Two-photon Rabi model: which of two sectors lies lower

A doublet (σz = ±1, σ₊ = σ₋† = |↑⟩⟨↓|) couples to an untruncated oscillator a. In units of a's quantum,
H = a†a + 2.5σz + 0.2(a² + a†²)(σ₊ + σ₋).
E₁ is the lowest energy among the states that H connects to |0,↑⟩ (no quanta), and E₂ the same for |1,↓⟩. Enclose E₂ − E₁.

Bounds are rounded outwards (lower ones down, upper ones up), and pivots are rounded down. Gaps come from the printed numbers.

First sector. a²σ₋ annihilates |0,↑⟩, and a†²σ₋ and a†²σ₊ alternately generate |0,↑⟩, |2,↓⟩, |4,↑⟩, |6,↓⟩, |8,↑⟩, …. In this chain d(n) = ⟨n|H|n⟩ and β(n) = ⟨n−1|H|n⟩², counting sites from 0.
|4j,↑⟩: d(2j) = 4j + 2.5, β(2j) = 0.04(4j)(4j−1).
|4j+2,↓⟩: d(2j+1) = (4j+2) − 2.5 = 4j − 0.5, β(2j+1) = 0.04(4j+2)(4j+1).
Thus d = 2.5, −0.5, 6.5, 3.5, 10.5, 7.5, 14.5, 11.5, … and β = 0, 0.08, 0.48, 1.2, 2.24, 3.6, 5.28, 7.28, ….

Second sector. a²σ₊ annihilates |1,↓⟩, and a†²σ₊ and a†²σ₋ alternately generate |1,↓⟩, |3,↑⟩, |5,↓⟩, |7,↑⟩, |9,↓⟩, ….
|4j+1,↓⟩: d(2j) = (4j+1) − 2.5 = 4j − 1.5, β(2j) = 0.04(4j+1)(4j).
|4j+3,↑⟩: d(2j+1) = (4j+3) + 2.5 = 4j + 5.5, β(2j+1) = 0.04(4j+3)(4j+2).
Thus d = −1.5, 5.5, 2.5, 9.5, 6.5, 13.5, 10.5, 17.5, … and β = 0, 0.24, 0.8, 1.68, 2.88, 4.4, 6.24, 8.4, ….

In the second sector, ψ = (50, −4, 1) has Σψ² = 2517 and Σdψ² = −3750 + 88 + 2.5 = −3659.5, and the links subtract 2(200√0.24 + 4√0.8) ≥ 203.1, so ⟨H⟩ ≤ (−3659.5 − 203.1)/2517 ≤ −1.534. For any weight q > 0, a link can lower the energy by at most qψ(n)² + (β/q)ψ(n−1)², by a completed square. So H ≥ diag R, with R(n) = d(n) − q(n) − β(n+1)/q(n+1) and q(0) = 0. In the first sector, q(2j) = 0.5(4j) and q(2j+1) = 0.5(4j+2) give
R(2j) = 4j + 2.5 − 0.5(4j) − 0.08(4j+1) = 1.68j + 2.42,
R(2j+1) = 4j − 0.5 − 0.5(4j+2) − 0.08(4j+3) = 1.68j − 1.74.
Beyond site 3, R(n) ≥ R(5) = 1.62 ≥ x = −0.598, so there the pivots of H − x, eliminated inwards by p(n) = d(n) − x − β(n+1)/p(n+1), are at least q(n). From q(4) = 4, rounding down:
p(3): 4.098 − 2.24/4 → 3.538
p(2): 7.098 − 1.2/3.538 → 6.758
p(1): 0.098 − 0.48/6.758 → 0.026
p(0): 3.098 − 0.08/0.026 → 0.021
All are positive, so E₁ ≥ −0.598 > −1.534 ≥ E₂.

Conversely, for E₁, ψ = (5, −50, 5, −1) has Σψ² = 2551 and Σdψ² = 62.5 − 1250 + 162.5 + 3.5 = −1021.5, and the links subtract 2(250√0.08 + 250√0.48 + 5√1.2) ≥ 498.7, so ⟨H⟩ ≤ (−1021.5 − 498.7)/2551 ≤ −0.595. For E₂, q(2j) = 0.64(4j+1) and q(2j+1) = 0.64(4j+3) give, for n ≥ 1,
R(2j) = 4j − 1.5 − 0.64(4j+1) − 0.0625(4j+2) = 1.19j − 2.265,
R(2j+1) = 4j + 5.5 − 0.64(4j+3) − 0.0625(4j+4) = 1.19j + 3.33.
Beyond site 3, R(n) ≥ R(4) = 0.115 ≥ x = −1.537, and from q(4) = 5.76:
p(3): 11.037 − 2.88/5.76 → 10.537
p(2): 4.037 − 1.68/10.537 → 3.877
p(1): 7.037 − 0.8/3.877 → 6.83
p(0): 0.037 − 0.24/6.83 → 0.001
Hence 0.936 ≤ E₁ − E₂ ≤ −0.595 + 1.537 = 0.942.

With more digits, and the two gaps' sum relative to the splitting of about 0.939:
last site kept | E₁ | E₂ | both gaps/splitting | decided | time
1 | [−0.77, −0.52] | [−1.5354, −1.5341] | 0.27 | yes | 7 ms
2 | [−0.5975, −0.5935] | [−1.53521, −1.53510] | 0.0044 | yes | 7 ms
3 | [−0.59687, −0.59638] | [−1.5351457, −1.5351436] | 5.2e-4 | yes | 7 ms
4 | [−0.596556, −0.596543] | [−1.53514518, −1.53514505] | 1.4e-5 | yes | 7 ms
So −0.938603 ≤ E₂ − E₁ ≤ −0.938589 from the last row, against −1 without the coupling. The last row's upper states have ⟨a†a⟩ ≈ 2.01 and ⟨σz⟩ ≈ −0.963, against ⟨a†a⟩ ≈ 1.01 and ⟨σz⟩ ≈ −0.990 (uncertified).

With the couplings scaled by λ:
λ | E₂ − E₁
0.25 | [−0.997, −0.996]
0.5 | [−0.985, −0.984]
0.75 | [−0.966, −0.965]
1 | [−0.939, −0.938]
1.25 | [−0.904, −0.903]
1.5 | [−0.860, −0.859]
2 | [−0.742, −0.741]